Building Bazley's bound for ¹A′, ³A′ and ³A″ in He₂H³⁺ (isosceles triangle with apex angle 90°, R = 2.5 bohr)

Two electrons move in the continuum around fixed nuclei: He(1) and H are each a distance R from He(2), at an angle of 90°, where R = 2.5. In atomic units Ĥ = h₁ + h₂ + 1/r₁₂, with h = −∇²/2 − 2/r_He(1) − 2/r_He(2) − 1/r_H. Energies omit the nuclear repulsion, 2/2.5 + 4/2.5 + 2/3.536 ≈ 2.966. The point group is Cs, with He(1) at (1.58, 0, 0), He(2) at (−0.79, −0.79, 0) and H at (−1.58, 1.58, 0). In each of the sectors ¹A′ (totally symmetric), ³A′ and ³A″ (transforming like z), the levels are E₀ ≤ E₁ ≤ …, with each multiplet counted once. Which configurations carry the lower bound on E₀?

Bounds are rounded outwards (lower ones down, upper ones up), and M's diagonal is rounded up with a margin. Gaps and percentages come from the printed numbers.

The states of h below −0.85 are counted by the eigenvalues above 1 of its Birman–Schwinger kernel. Expanding that in 1518 Sturmians, with a bound on the rest, shows that eigenvalue number 16 is at most 0.967, so there are only 15: 11×a′ + 4×a″. Gaussian orbitals |i⟩ approximate those, and 9×a′ + 4×a″ more, marked °, allow for correlation. Bounds on their residuals prove h ≥ Σ eᵢ|i⟩⟨i| − 0.85(1 − P), where P projects on all 28. These are the main ones used below, with their radius about the centre of charge, their mean inverse distance from each kind of centre (which shows where they sit) and their e:

orbital | √⟨r²⟩ | ⟨1/r_He(1)⟩ | ⟨1/r_He(2)⟩ | ⟨1/r_H⟩ | e
1a′ | 1.41 | 0.77 | 1.57 | 0.38 | −3.2626
2a′ | 1.68 | 1.64 | 0.85 | 0.32 | −3.0392
3a′ | 2.14 | 0.37 | 0.55 | 0.96 | −1.9083
1a″ | 2.12 | 0.48 | 0.55 | 0.35 | −1.6178
4a′ | 2.0 | 0.66 | 0.66 | 0.38 | −1.5563
6a′ | 2.9 | 0.48 | 0.41 | 0.33 | −1.2994
2a″ | 2.7 | 0.49 | 0.44 | 0.32 | −1.2240
7a′ | 3.1 | 0.36 | 0.51 | 0.43 | −1.1996
3a″ | 3.0 | 0.33 | 0.38 | 0.38 | −1.0794
10a′ | 3.7 | 0.35 | 0.35 | 0.35 | −0.9026
4a″ | 4.1 | 0.29 | 0.32 | 0.25 | −0.8941
12a′° | 2.8 | 0.43 | 0.59 | 0.46 | −0.7583
14a′° | 2.4 | 0.63 | 0.77 | 0.45 | −0.6514
15a′° | 2.7 | 0.58 | 0.51 | 0.69 | −0.6219
17a′° | 3.0 | 0.75 | 0.80 | 0.37 | −0.4853
8a″° | 3.2 | 0.42 | 0.68 | 0.31 | −0.3772

Without repulsion a configuration has its bare energy, the sum of its e. A state with an electron outside P is only known to lie above −3.2626 − 0.85 = −4.1126, a ceiling on every bound from these orbitals. Bazley's projection restores part of the repulsion: by Cauchy–Schwarz, 1/r₁₂ is at least the operator that is (Q r₁₂ Q)⁻¹ on a set Q of configurations and 0 elsewhere, so that replacement lowers every level. A bound is set either by an eigenvalue of the matrix inside Q or by something left outside. Q starts from the lowest configuration. Each later step adds the lowest one outside if that holds the bound down, and otherwise the one that gains most at that step. The first few give a certificate: with their bare energies D on a diagonal and a rounded matrix M ≥ Q r₁₂ Q, completing squares in D + M⁻¹ − x leaves as many negative ones as there are eigenvalues below x. That is done with the exact M⁻¹ and shown rounded, without terms under 0.0005, and rounding M and x can leave it a little below the table's row for the same configurations. The conclusions use each table's last row, and not these short certificates.

¹A′ has 20·21/2 (a′⊗a′) + 8·9/2 (a″⊗a″) = 246 configurations. From above, 256 correlated Gaussians give −5.9314, which leaves 0.5938 to recover from bare (1a′)².

added to Q | its bare energy | bound set by | E₀ ≥ | recovered
(1a′)² | −3.2626 − 3.2626 = −6.5252 | 1a′ 2a′ | −6.3018 | 37.6%
1a′ 2a′ | −3.2626 − 3.0392 = −6.3018 | (2a′)² | −6.0784 | 75.2%
(2a′)² | −3.0392 − 3.0392 = −6.0784 | Q's matrix | −5.9658 | 94.2%
1a′ 4a′ | −3.2626 − 1.5563 = −4.8189 | Q's matrix | −5.9617 | 94.9%
1a′ 6a′ | −3.2626 − 1.2994 = −4.5620 | Q's matrix | −5.9577 | 95.6%
1a′ 15a′° | −3.2626 − 0.6219 = −3.8845 | Q's matrix | −5.9557 | 95.9%
1a′ 12a′° | −3.2626 − 0.7583 = −4.0209 | Q's matrix | −5.9546 | 96.1%
all 246 |  | Q's matrix | −5.9411 | 98.4%

For the first four, with x = −5.963:

rows of M | rows of M⁻¹, to four decimals | diagonal of D + M⁻¹ − x
1.599  −0.432  −0.552  0.136 | 0.7357  0.1544  0.1995  0.0033 | 0.1735
−0.432  1.461  0.466  −0.214 | 0.1544  0.7867  −0.1581  0.0423 | 0.4479
−0.552  0.466  1.681  −0.371 | 0.1995  −0.1581  0.7262  0.0995 | 0.6108
0.136  −0.214  −0.371  2.096 | 0.0033  0.0423  0.0995  0.4988 | 1.6429

The quadratic form is about 1.643(v₄ + 0.002v₁ + 0.026v₂ + 0.061v₃)² + 0.605(v₃ + 0.330v₁ − 0.266v₂)² + 0.404(v₂ + 0.513v₁)² + 0.0015v₁². Outside Q nothing is below 1a′ 3a′ at −5.1709, so E₀ ≥ −5.963, against the table's −5.9617. Ignoring everything outside Q, (1a′)² alone, with its own ⟨r₁₂⟩, would give the false −6.5252 + 1/1.598 ≈ −5.899. Using only M's diagonal would give −5.900, which is 0.0314 above the upper bound.

³A′ has 20·19/2 (a′⊗a′) + 8·7/2 (a″⊗a″) = 218 configurations. From above, 256 correlated Gaussians give −5.8839, which leaves 0.4179 to recover from bare 1a′ 2a′.

added to Q | its bare energy | bound set by | E₀ ≥ | recovered
1a′ 2a′ | −3.2626 − 3.0392 = −6.3018 | Q's matrix | −5.9117 | 93.3%
2a′ 4a′ | −3.0392 − 1.5563 = −4.5955 | Q's matrix | −5.9034 | 95.3%
2a′ 6a′ | −3.0392 − 1.2994 = −4.3386 | Q's matrix | −5.9016 | 95.8%
1a′ 17a′° | −3.2626 − 0.4853 = −3.7479 | Q's matrix | −5.9006 | 96.0%
1a′ 7a′ | −3.2626 − 1.1996 = −4.4622 | Q's matrix | −5.8994 | 96.3%
2a′ 10a′ | −3.0392 − 0.9026 = −3.9418 | Q's matrix | −5.8986 | 96.5%
2a′ 14a′° | −3.0392 − 0.6514 = −3.6906 | Q's matrix | −5.8978 | 96.7%
all 218 |  | Q's matrix | −5.8895 | 98.7%

For the first three, with x = −5.904:

rows of M | rows of M⁻¹, to four decimals | diagonal of D + M⁻¹ − x
2.57  −0.42  −0.20 | 0.4024  0.0681  0.0274 | 0.0046
−0.42  2.49  −0.02 | 0.0681  0.4131  0.0073 | 1.7216
−0.20  −0.02  2.99 | 0.0274  0.0073  0.3363 | 1.9017

The quadratic form is about 1.902(v₃ + 0.014v₁ + 0.004v₂)² + 1.722(v₂ + 0.039v₁)² + 0.0015v₁². Outside Q nothing is below 1a′ 3a′ at −5.1709, so E₀ ≥ −5.904, against the table's −5.9016.

³A″ has 20·8 (a′⊗a″) = 160 configurations. From above, 256 correlated Gaussians give −4.4330, which leaves 0.4474 to recover from bare 1a′ 1a″.

added to Q | its bare energy | bound set by | E₀ ≥ | recovered
1a′ 1a″ | −3.2626 − 1.6178 = −4.8804 | 2a′ 1a″ | −4.6570 | 49.9%
2a′ 1a″ | −3.0392 − 1.6178 = −4.6570 | 1a′ 2a″ | −4.4866 | 88.0%
1a′ 2a″ | −3.2626 − 1.2240 = −4.4866 | Q's matrix | −4.4670 | 92.4%
1a′ 4a″ | −3.2626 − 0.8941 = −4.1567 | Q's matrix | −4.4613 | 93.7%
1a′ 8a″° | −3.2626 − 0.3772 = −3.6398 | Q's matrix | −4.4574 | 94.5%
2a′ 2a″ | −3.0392 − 1.2240 = −4.2632 | Q's matrix | −4.4539 | 95.3%
1a″ 6a′ | −1.6178 − 1.2994 = −2.9172 | Q's matrix | −4.4515 | 95.9%
all 160 |  | Q's matrix | −4.4384 | 98.8%

For the first four, with x = −4.463:

rows of M | rows of M⁻¹, to four decimals | diagonal of D + M⁻¹ − x
2.42  −0.10  −0.15  −0.49 | 0.4261  0.0206  0.0248  0.0517 | 0.0087
−0.10  2.52  −0.35  −0.01 | 0.0206  0.4047  0.0508  0.0034 | 0.2107
−0.15  −0.35  2.85  0.01 | 0.0248  0.0508  0.3584  0.0022 | 0.3348
−0.49  −0.01  0.01  4.04 | 0.0517  0.0034  0.0022  0.2538 | 0.5601

The quadratic form is about 0.560(v₄ + 0.092v₁ + 0.006v₂ + 0.004v₃)² + 0.335(v₃ + 0.073v₁ + 0.152v₂)² + 0.203(v₂ + 0.081v₁)² + 0.0008v₁². Outside Q nothing is below 1a′ 3a″ at −4.3420, so E₀ ≥ −4.463, against the table's −4.4613.

Taking out of the full Q every configuration with an orbital of one symmetry lowers the bounds by:

orbitals | ¹A′ | ³A′ | ³A″
a′ | 0.5841 (to bare (1a′)²) | 0.4123 (to bare 1a′ 2a′) | 0.4420 (to bare 1a′ 1a″)
a″ | 0.0020 | 0.0006 | 0.4420 (to bare 1a′ 1a″)

The full bounds took 17 s. In the vector that attains each (uncertified), the slack comes from the projected repulsion and from replacing h by e. Those two parts reach from the unrounded bound up to that vector's own true energy, and so need not add up to the gap to the Gaussians' upper bound. That gap is also given relative to the ionization energy (the ion's ground energy, from a separate trial function, less this level's upper bound: −3.262 + 5.931 = 2.669 for ¹A′, −3.262 + 5.883 = 2.621 for ³A′, −3.262 + 4.433 = 1.171 for ³A″).

sector | leading weights | true − projected repulsion | ⟨h₁ + h₂⟩ − bare | gap
¹A′ | (1a′)² 0.634, 1a′ 2a′ 0.194, (2a′)² 0.167 | 0.4647 − 0.4574 = 0.0073 | 0.0040 | 0.0097 (0.36%)
³A′ | 1a′ 2a′ 0.996, 2a′ 4a′ 0.0019, 2a′ 6a′ 0.00026 | 0.4076 − 0.4058 = 0.0018 | 0.0041 | 0.0056 (0.21%)
³A″ | 1a′ 1a″ 0.950, 2a′ 2a″ 0.016, 1a′ 4a″ 0.013 | 0.4141 − 0.4102 = 0.0039 | 0.0026 | 0.0054 (0.46%)